Chiral XY chain with a biquadratic coupling in the potential 0.6(1 − cos x) + 0.1(1 − cos 3x)

An infinite classical chain has planar spins at angles xᵢ, and H = Σ [W(xᵢ₊₁ − xᵢ) + V(xᵢ)], with W(d) = 1 − cos(d − a) + 0.2(1 − cos 2d) and V(x) = 0.6(1 − cos x) + 0.1(1 − cos 3x). Bound the least energy per site, E₀, over all configurations and mean twists, for a = 45°, 65°, 90°, 125°, 140° and 160°.

Bounds are rounded outwards (lower ones down, upper ones up). Gaps come from the printed bounds.

Give the link from x to y the energy W(y − x) + (V(x) + V(y))/2 + u(y) − u(x). For any bounded u the last two terms telescope, so the cheapest link bounds E₀ from below. The symmetry (x, y) → (−y, −x) allows an odd u, so take u = Σ bₘ sin mx, with m = 1 to n. A linear program chooses the bₘ, and interval arithmetic on a refined grid, with a bound on the curvature between its points, proves each minimum. By periodicity only |y − x − a| ≤ π matters.

For a = 45°, the trial state, from a search of periodic ones, has every x = 0°. It gives E₀ ≤ 0.29290. With u = 0 a cheapest link runs from about −11° to 11°, and changes sin x by 0.38, which a chain cannot do on average. Percentages are relative to the upper bound.

n | bₘ | lower bound | gap
0 | – | 0.162 | 45%
1 | 0.7 | 0.29287 | 0.010%

For a = 65°, the trial state has every x = 0°. It gives E₀ ≤ 0.57739, while states with mean steps of 51.4° and 60° lie 31% and 37% higher (such comparisons use unrounded energies, and omit rivals with periods over 7 sites, which can lie closer or slightly lower). With u = 0 a cheapest link runs from about −16° to 16°, and changes sin x by 0.55.

n | bₘ | lower bound | gap
0 | – | 0.329 | 43%
1 | 0.616 | 0.5515 | 4.5%
2 | 0.68, 0.11 | 0.57736 | 0.0052%

For a = 90°, the trial state takes x = 0°, 26.1°, 109.5°, 250.5°, 333.9° and repeats 360° further on, a mean step of 72°. It gives E₀ ≤ 0.90372, while states with mean steps of 60° and 90° lie 0.89% and 0.99% higher. With u = 0 a cheapest link runs from about −24° to 24°, and changes sin x by 0.81.

n | bₘ | lower bound | gap
0 | – | 0.598 | 34%
1 | 0.29 | 0.793 | 12%
2 | 0.300, 0.091 | 0.8904 | 1.5%
3 | 0.2954, 0.0689, 0.0215 | 0.89571 | 0.89%
5 | not listed | 0.90307 | 0.072%

For a = 125°, the trial state takes x = 6.5°, 143.3°, 308.4°, 447.5°, 600.6° and repeats 720° further on, a mean step of 144°. It gives E₀ ≤ 0.85793, while states with mean steps of 120° and 154.3° lie 1.4% and 2.2% higher. With u = 0 a cheapest link runs from about −115° to 20°, and changes sin x by 1.2. A step is skipped if the linear program's unrounded optimum gains under 0.1% on the step before.

n | bₘ | lower bound | gap
0 | – | 0.686 | 20%
1 | 0.09 | 0.7894 | 8.0%
2 | – | gains under 0.1% | –
3 | 0.10, −0.02, 0.05 | 0.8347 | 2.7%
5 | not listed | 0.85126 | 0.78%
8 | not listed | 0.85691 | 0.12%

For a = 140°, the trial state takes x = 0°, 145.6°, 315.3°, 460.6°, 619.4°, 764.7°, 934.4° and repeats 1080° further on, a mean step of 154.3°. It gives E₀ ≤ 0.78182, while states with mean steps of 144° and 180° lie 3.3% and 15% higher. With u = 0 a cheapest link runs from about −122° to 24°, and changes sin x by 1.3.

n | bₘ | lower bound | gap
0 | – | 0.650 | 17%
1 | 0.067 | 0.7267 | 7.1%
2 | – | gains under 0.1% | –
3 | 0.0668, −0.0210, 0.0295 | 0.7664 | 2.0%
5 | not listed | 0.77735 | 0.57%
8 | not listed | 0.78163 | 0.024%

For a = 160°, the trial state has 32 relaxed values of x (not listed) and repeats 5400° further on, a mean step of 168.8°. It gives E₀ ≤ 0.70949, while states with mean steps of 180° and 154.3° lie 3.0% and 6.6% higher. With u = 0 a cheapest link runs from about −129° to 30°, and changes sin x by 1.3.

n | bₘ | lower bound | gap
0 | – | 0.6358 | 10%
1 | 0.036 | 0.6779 | 4.5%
2 | 0.0325, −0.0222 | 0.6795 | 4.2%
3 | 0.034, −0.028, 0.011 | 0.6964 | 1.8%
5 | not listed | 0.70525 | 0.60%
8 | not listed | 0.70868 | 0.11%

The lower bounds took 7 s.